Masses 1, 2, 4, 5 and 10 with charges 2, 1, 3, 2 and 1 in a 3D trap, at coupling 0.2

In the 3D continuum (ħ = 1), with no exchange symmetry imposed,
H = p₁²/2 + p₂²/4 + p₃²/8 + p₄²/10 + p₅²/20 + r₁² + r₂²/2 + 3r₃²/2 + r₄² + r₅²/2 + 0.4/r₁₂ + 1.2/r₁₃ + 0.8/r₁₄ + 0.4/r₁₅ + 0.6/r₂₃ + 0.4/r₂₄ + 0.2/r₂₅ + 1.2/r₃₄ + 0.6/r₃₅ + 0.4/r₄₅.
Bound the lowest energy E.

Final and intermediate bounds are rounded outwards (lower ones down, upper ones up), with their coefficients rounded in the safe direction. Gaps come from the printed bounds.

1. No repulsion. Dropping the positive repulsion leaves independent oscillators, so E ≥ (3/2)(√2 + √2/2 + √3/2 + √10/5 + √10/10) ≥ 5.904.

2. Tangents. By convexity in r², g/r ≥ 3g/(2d) − gr²/(2d³):
d = 1.7: 0.4/r₁₂ ≥ 0.3529 − 0.082r₁₂²/2
d = 1.5: 1.2/r₁₃ ≥ 1.2 − 0.356r₁₃²/2
d = 1.5: 0.8/r₁₄ ≥ 0.8 − 0.238r₁₄²/2
d = 1.5: 0.4/r₁₅ ≥ 0.4 − 0.119r₁₅²/2
d = 1.5: 0.6/r₂₃ ≥ 0.6 − 0.178r₂₃²/2
d = 1.5: 0.4/r₂₄ ≥ 0.4 − 0.119r₂₄²/2
d = 2: 0.2/r₂₅ ≥ 0.15 − 0.025r₂₅²/2
d = 1.3: 1.2/r₃₄ ≥ 1.3846 − 0.547r₃₄²/2
d = 1.3: 0.6/r₃₅ ≥ 0.6923 − 0.274r₃₅²/2
d = 1.3: 0.4/r₄₅ ≥ 0.4615 − 0.183r₄₅²/2
The potential is then at least 6.4413 + Σ Kᵢⱼrᵢ·rⱼ/2, with K = [1.205, 0.082, 0.356, 0.238, 0.119; 0.082, 0.596, 0.178, 0.119, 0.025; 0.356, 0.178, 1.645, 0.547, 0.274; 0.238, 0.119, 0.547, 0.913, 0.183; 0.119, 0.025, 0.274, 0.183, 0.399].

3. A sum of squares. For symmetric B and the mass matrix M, Σ ‖(∇ⱼ + (Br)ⱼ)ψ‖²/(2mⱼ) ≥ 0 says that the kinetic energy plus r·BM⁻¹Br/2 is at least (3/2)Σ Bᵢᵢ/mᵢ. B = [1.08, 0.04, 0.2, 0.14, 0.08; 0.04, 1.07, 0.14, 0.1, 0.01; 0.2, 0.14, 2.47, 0.5, 0.29; 0.14, 0.1, 0.5, 2.01, 0.23; 0.08, 0.01, 0.29, 0.23, 1.86] leaves
K − BM⁻¹B = [0.02324, 0.00752, −0.00262, 0.00168, −0.00342; 0.00752, 0.01504, −0.00164, 0.00197, −0.00016; −0.00262, −0.00164, 0.011565, −0.00442, 0.001285; 0.00168, 0.00197, −0.00442, 0.01259, −0.00019; −0.00342, −0.00016, 0.001285, −0.00019, 0.014985],
which is diagonally dominant, hence nonnegative. Dropping it, E ≥ 6.4413 + (3/2)(1.08 + 1.07/2 + 2.47/4 + 2.01/5 + 1.86/10) ≥ 10.672.

4. A Gaussian trial state. In exp(−r·Cr/20), ⟨pᵢ²⟩ = 0.15Cᵢᵢ, and each Cartesian component has the covariance 5C⁻¹. A component of rᵢⱼ has the variance σ² = 5(C⁻¹ᵢᵢ + C⁻¹ⱼⱼ − 2C⁻¹ᵢⱼ), and ⟨1/rᵢⱼ⟩ = √(2/π)/σ. Take C = [10, 1, 2, 2, 1; 1, 10, 2, 1, 1; 2, 2, 23, 6, 3; 2, 1, 6, 19, 2; 1, 1, 3, 2, 16], whose leading minors are 10, 99, 2205, 37925, 585490, with C⁻¹ = [60886, −4710, −3316, −4874, −2280; −4710, 60225, −4215, −1075, −2545; −3316, −4215, 28731, −8091, −3905; −4874, −1075, −8091, 34191, −2385; −2280, −2545, −3905, −2385, 37925]/585490.
Kinetic energy: 0.075(10 + 10/2 + 23/4 + 19/5 + 16/10) ≤ 1.9613
Trap: (15/2)(2·60886 + 60225 + 3·28731 + 2·34191 + 37925)/585490 ≤ 4.7973
Repulsion: √(234196/π)·(0.4/√130531 + 1.2/√96249 + 0.8/√104825 + 0.4/√103371 + 0.6/√97386 + 0.4/√96566 + 0.2/√103240 + 1.2/√79104 + 0.6/√74466 + 0.4/√76886) ≤ 5.5782
So E ≤ 1.9613 + 4.7973 + 5.5782 ≤ 12.337.

Result: 10.672 ≤ E ≤ 12.337. The gap is 25.9% of the trial energy's rise above step 1, 6.433.

Second case. With no exchange symmetry imposed,
H = p₁²/2 + p₂²/4 + p₃²/8 + p₄²/10 + p₅²/20 + r₁² + r₂²/2 + 3r₃²/2 + r₄² + r₅²/2 + 1/r₁₂ + 3/r₁₃ + 2/r₁₄ + 1/r₁₅ + 1.5/r₂₃ + 1/r₂₄ + 0.5/r₂₅ + 3/r₃₄ + 1.5/r₃₅ + 1/r₄₅.

1. No repulsion. Dropping the positive repulsion leaves independent oscillators, so E ≥ (3/2)(√2 + √2/2 + √3/2 + √10/5 + √10/10) ≥ 5.90.

2. Tangents. By convexity in r², g/r ≥ 3g/(2d) − gr²/(2d³):
d = 2: 1/r₁₂ ≥ 0.75 − 0.125r₁₂²/2
d = 1.8: 3/r₁₃ ≥ 2.5 − 0.515r₁₃²/2
d = 1.8: 2/r₁₄ ≥ 1.666 − 0.343r₁₄²/2
d = 2: 1/r₁₅ ≥ 0.75 − 0.125r₁₅²/2
d = 1.8: 1.5/r₂₃ ≥ 1.25 − 0.258r₂₃²/2
d = 2: 1/r₂₄ ≥ 0.75 − 0.125r₂₄²/2
d = 2: 0.5/r₂₅ ≥ 0.375 − 0.063r₂₅²/2
d = 1.7: 3/r₃₄ ≥ 2.647 − 0.611r₃₄²/2
d = 1.7: 1.5/r₃₅ ≥ 1.323 − 0.306r₃₅²/2
d = 1.7: 1/r₄₅ ≥ 0.882 − 0.204r₄₅²/2
The potential is then at least 12.893 + Σ Kᵢⱼrᵢ·rⱼ/2, with K = [0.892, 0.125, 0.515, 0.343, 0.125; 0.125, 0.429, 0.258, 0.125, 0.063; 0.515, 0.258, 1.31, 0.611, 0.306; 0.343, 0.125, 0.611, 0.717, 0.204; 0.125, 0.063, 0.306, 0.204, 0.302].

3. A sum of squares. B = [0.91, 0.07, 0.33, 0.23, 0.08; 0.07, 0.89, 0.23, 0.09, 0.05; 0.33, 0.23, 2.07, 0.61, 0.36; 0.23, 0.09, 0.61, 1.65, 0.27; 0.08, 0.05, 0.36, 0.27, 1.53] leaves
K − BM⁻¹B = [0.023005, 0.006635, 0.004935, 0.002165, −0.00391; 0.006635, 0.012955, 0.000745, 0.002725, 0.00194; 0.004935, 0.000745, 0.016045, −0.001945, −0.00047; 0.002165, 0.002725, −0.001945, 0.015235, −0.00196; −0.00391, 0.00194, −0.00047, −0.00196, 0.01328],
which is diagonally dominant, hence nonnegative. Dropping it, E ≥ 12.893 + (3/2)(0.91 + 0.89/2 + 2.07/4 + 1.65/5 + 1.53/10) ≥ 16.42.

4. A Gaussian trial state. Take C = [8, 2, 4, 2, 1; 2, 8, 3, 1, −1; 4, 3, 19, 7, 5; 2, 1, 7, 14, 4; 1, −1, 5, 4, 13], whose leading minors are 8, 60, 988, 11240, 122023, with C⁻¹ = [17735, −3302, −2846, −795, −279; −3302, 17451, −2697, −196, 2694; −2846, −2697, 9353, −3347, −2556; −795, −196, −3347, 11113, −2086; −279, 2694, −2556, −2086, 11240]/122023.
Kinetic energy: 0.075(8 + 8/2 + 19/4 + 14/5 + 13/10) ≤ 1.564
Trap: (15/2)(2·17735 + 17451 + 3·9353 + 2·11113 + 11240)/122023 ≤ 7.035
Repulsion: √(48809.2/π)·(1/√41790 + 3/√32780 + 2/√30438 + 1/√29533 + 1.5/√32198 + 1/√28956 + 0.5/√23303 + 3/√27160 + 1.5/√25705 + 1/√26525) ≤ 11.213
So E ≤ 1.564 + 7.035 + 11.213 ≤ 19.82.

Result: 16.42 ≤ E ≤ 19.82. The gap is 24.4% of the trial energy's rise above step 1, 13.92.